The magnetization curve of the spin-1 XX J₁–J₂ chain with single-ion anisotropy

Each site n ∈ ℤ has a spin Sₙ of length 1 (ħ = 1), and

H = H₀ − h Sᶻ_total, with H₀ = Σₙ [SˣₙSˣₙ₊₁ + SʸₙSʸₙ₊₁ + 0.25 (SˣₙSˣₙ₊₂ + SʸₙSʸₙ₊₂) − 0.5 (Sᶻₙ)²].

Bound M, the ground state's Sᶻ per site, for h ≥ 0.

Bounds on energies, M and h are rounded outwards (lower ones down, upper ones up). Widths come from the printed bounds.

Let e(h) be the ground-state energy per site. At h = 0.2, the translates of

K = 0.26 (Sˣ₁Sˣ₂ + Sʸ₁Sʸ₂) + 0.48 (Sˣ₂Sˣ₃ + Sʸ₂Sʸ₃) + 0.26 (Sˣ₃Sˣ₄ + Sʸ₃Sʸ₄) + 0.125 (Sˣ₁Sˣ₃ + Sʸ₁Sʸ₃) + 0.125 (Sˣ₂Sˣ₄ + Sʸ₂Sʸ₄) − 0.08 (Sᶻ₁)² − 0.17 (Sᶻ₂)² − 0.17 (Sᶻ₃)² − 0.08 (Sᶻ₄)² − 0.02 Sᶻ₁ − 0.08 Sᶻ₂ − 0.08 Sᶻ₃ − 0.02 Sᶻ₄

add up to H. The lowest sectors of K begin at −1.169 for total Sᶻ = −1 (16 states), −1.199 for 0 (19), −1.198 for 1 (16) and −1.161 for 2 (10). So e(0.2) ≥ −1.199.

Below, L ≤ e comes in the same way from clusters of up to seven spins, with optimized weights. These are separate certificates, which are not printed, and L(0.2) = −1.1858 improves on the bound from K. A matrix-product state with ⟨H₀⟩ ≤ ε and magnetization m (both rounded safely) gives e ≤ U = ε − hm, rounded up. Reversing all spins shows that M ≥ 0 for h > 0. A ground state at h is a trial state at h′, so (h′ − h)M ≤ U(h) − L(h′), and the best h′ on each side gives the last column. A cluster certificate proves M = 1 for h > 1.001.

h | ε | m | U | L | proved M
0 | −1.1789 | 0 | −1.1789 | −1.1811 | within ±0.033
0.1 | −1.1789 | 0 | −1.1789 | −1.1822 | 0 to 0.069
0.2 | −1.1718 | 0.0372 | −1.1792 | −1.1858 | 0 to 0.16
0.3 | −1.149 | 0.1302 | −1.188 | −1.1948 | 0.02 to 0.24
0.4 | −1.1232 | 0.204 | −1.2048 | −1.2112 | 0.10 to 0.30
0.5 | −1.0894 | 0.2788 | −1.2288 | −1.23431 | 0.17 to 0.37
0.6 | −1.0444 | 0.3606 | −1.2607 | −1.2656 | 0.26 to 0.45
0.7 | −0.9819 | 0.4565 | −1.3014 | −1.3055 | 0.35 to 0.55
0.8 | −0.8896 | 0.5791 | −1.3528 | −1.3557 | 0.47 to 0.68
0.9 | −0.7575 | 0.7344 | −1.4184 | −1.4206 | 0.62 to 0.82
1 | −0.49999 | 1 | −1.49999 | −1.50001 | 0.79 to 1
1.1 | −0.5 | 1 | −1.6 | −1.6 | 1

The trial states stay at m ≈ 0 from h = 0 to 0.1, but with U − L up to 0.0033 there, M is held only loosely. The trial state at h = 0 has, averaged over n, ⟨SˣₙSˣₙ₊₁ + SʸₙSʸₙ₊₁⟩ = −1.025, ⟨SˣₙSˣₙ₊₂ + SʸₙSʸₙ₊₂⟩ = 0.571 and ⟨(Sᶻₙ)²⟩ = 0.592.

At h = 0.1, the rows 0 and 0.2 give (−1.1811 + 1.1789)/0.1 ≤ M ≤ (−1.1789 + 1.1858)/0.1. That interval depends on the cluster as follows.

cluster | L(0) | L(0.2) | M(0.1) | width, as a part of saturation | time
S₁S₂S₃ | −1.202 | −1.214 | 0 to 0.36 | 36% | 0.06 s
S₁…S₄ | −1.193 | −1.199 | 0 to 0.21 | 21% | 0.1 s
S₁…S₅ | −1.1835 | −1.191 | 0 to 0.13 | 13% | 0.7 s
S₁…S₆ | −1.1831 | −1.1882 | 0 to 0.093 | 9.3% | 2 s
up to 7 spins | −1.1811 | −1.1858 | 0 to 0.069 | 6.9% | 7 s

The rounded table can't prove an exactly flat plateau, but it limits how wide one can be. A state of magnetization M has ⟨H₀⟩ ≥ L + hM for every row of the first table. To be a ground state it must lie at or below every trial energy, which is possible only between the fields listed here for chosen values of M.

M | ⟨H₀⟩ ≥ | lowest h | highest h
0 | −1.1811 | 0 | (−1.149 + 1.1811)/0.1302 ≤ 0.25
1/2 | −0.9555 | (−0.9555 + 1.0444)/(0.5 − 0.3606) ≥ 0.63 | (−0.8896 + 0.9555)/(0.5791 − 0.5) ≤ 0.84